Ground state of a quantum tree with five Dirichlet ends

The wires are AC, AD, IL, KM, HO, IO, JO, KO, LO of length 1; AB, DE, DF, DG, FH, FI, HJ, JK, LN of length 2. On each, the Hamiltonian is −d²/dx². At an end marked O, ψ = 0. At the vertices A to N, ψ is continuous and its outgoing slopes add up to zero. Bound the lowest level λ₁.

Bounds are rounded outwards (lower ones down, upper ones up), and the tabulated energies are rounded up. Gaps come from the printed bounds.

The total length is 27, and cutting AB, AC, AD, DE, DF, DG, KM or LN would isolate a part from O, so rearrangement onto an interval with one free end gives λ₁ ≥ π²/2916 ≥ 0.00338.

The torsion function w solves −w″ = 1. Its vertex values, named after the vertices, obey Σ(own − neighbour's)/ℓ = Σℓ/2, summed over a vertex's wires, of lengths ℓ:

5A − B − 2C − 2D = 4
−A + B = 2
−2A + 2C = 1
−2A + 5D − E − F − G = 7
−D + E = 2
−D + 3F − H − I = 6
−D + G = 2
−F + 4H − J = 5
−F + 5I − 2L = 4
−H + 4J − K = 5
−J + 5K − 2M = 4
−2I + 5L − N = 4
−2K + 2M = 1
−L + N = 2

So (A, B, C, D, E, F, G, H, I, J, K, L, M, N) = (19495, 20467, 19738, 17794, 18766, 9046, 18766, 3316, 3112, 1788, 1406, 2285, 1649, 3257)/486.

wire | ℓ | w, with x from the first end | maximum | ∫w | ∫w²
AB | 2 | 19495/486 + 2x − x²/2 | 42.11 at B | 82.893 | 3436
AC | 1 | 19495/486 + x − x²/2 | 40.61 at C | 40.447 | 1636
AD | 1 | 19495/486 − 3x − x²/2 | 40.11 at A | 38.447 | 1479
DE | 2 | 8897/243 + 2x − x²/2 | 38.61 at E | 75.893 | 2881
DF | 2 | 8897/243 − 8x − x²/2 | 36.61 at D | 55.893 | 1616
DG | 2 | 8897/243 + 2x − x²/2 | 38.61 at G | 75.893 | 2881
FH | 2 | 4523/243 − 793x/162 − x²/2 | 18.61 at F | 26.103 | 364
FI | 2 | 4523/243 − 827x/162 − x²/2 | 18.61 at F | 25.683 | 355
HJ | 2 | 1658/243 − 139x/243 − x²/2 | 6.823 at H | 11.169 | 64
IL | 1 | 1556/243 − 292x/243 − x²/2 | 6.403 at I | 5.636 | 32
JK | 2 | 298/81 + 295x/486 − x²/2 | 3.863 at x = 295/486 | 7.239 | 26
KM | 1 | 703/243 + x − x²/2 | 3.393 at M | 3.226 | 10
LN | 2 | 2285/486 + 2x − x²/2 | 6.702 at N | 12.070 | 74
HO | 1 | 1658/243 − 3073x/486 − x²/2 | 6.823 at H | 3.495 | 16
IO | 1 | 1556/243 − 2869x/486 − x²/2 | 6.403 at I | 3.285 | 14
JO | 1 | 298/81 − 515x/162 − x²/2 | 3.679 at J | 1.923 | 5
KO | 1 | 703/243 − 1163x/486 − x²/2 | 2.893 at K | 1.530 | 3
LO | 1 | 2285/486 − 1021x/243 − x²/2 | 4.702 at L | 2.434 | 8

For a positive function, the least value of −w″/w is a lower bound (Barta), so λ₁ ≥ 1/max w ≥ 0.02374. As a trial state, w gives λ₁ ≤ ∫w/∫w² ≈ 473.3/14900, at most 0.03177.

A bound on λ₂ comes from the trace of the Green function. Between vertices it is the inverse R of the conductance matrix, and 243R has the lower triangle

A: 1057
B: 1057 1543
C: 1057 1057 1300
D: 814 814 814 814
E: 814 814 814 814 1300
F: 328 328 328 328 328 328
G: 814 814 814 814 814 328 1300
H: 88 88 88 88 88 88 88 154
I: 82 82 82 82 82 82 82 22 142
J: 24 24 24 24 24 24 24 42 6 144
K: 8 8 8 8 8 8 8 14 2 48 178
L: 41 41 41 41 41 41 41 11 71 3 1 157
M: 8 8 8 8 8 8 8 14 2 48 178 1 421
N: 41 41 41 41 41 41 41 11 71 3 1 157 1 643

Setting ψ = 0 at all vertices lowers no level, and reduces Σ1/λₙ by T = Σℓ(Rᵤᵤ + Rᵤᵥ + Rᵥᵥ)/3 = (7314 + 3414 + 2685 + 5856 + 2940 + 5856 + 1140 + 1104 + 680 + 370 + 740 + 777 + 1914 + 154 + 142 + 144 + 178 + 157)/729 = 11855/243. It leaves the lowest levels π²/4 and π²/4. So 1/λ₁ ≤ T + 4/π², or λ₁ ≥ 0.02032, and 1/λ₂ ≤ T + 8/π² − 1/0.03177, or λ₂ ≥ 0.0551.

With more digits, the energy of w is 473.257/14899.6 ≈ 0.03176, and its variance is 27/14899.6 − 0.03176² ≈ 0.000803. Temple's bound is 0.03176 − 0.000803/(0.0551 − 0.03176), which leaves nothing. Each further step solves −v″ = w and replaces w by v. The table gives its energy and variance, and Temple's bound both with λ₂ ≥ 0.0551 and with λ₂ ≥ 0.279, which an exact count of levels proves.

step | upper | variance | lower, with 0.0551 | with 0.279 | smaller gap/upper | time so far
1 | 0.031764 | 0.000803 | no bound | 0.02851 | 10% | <1 ms
2 | 0.0295353 | 5.61×10⁻⁶ | 0.029315 | 0.029512 | 0.079% | 3 ms
3 | 0.029515127 | 5.315×10⁻⁸ | 0.02951304 | 0.02951491 | 0.00074% | 6 ms
4 | 0.02951492836 | 5.4×10⁻¹⁰ | 0.0295149072 | 0.0295149261 | 7.7×10⁻⁶% | 9 ms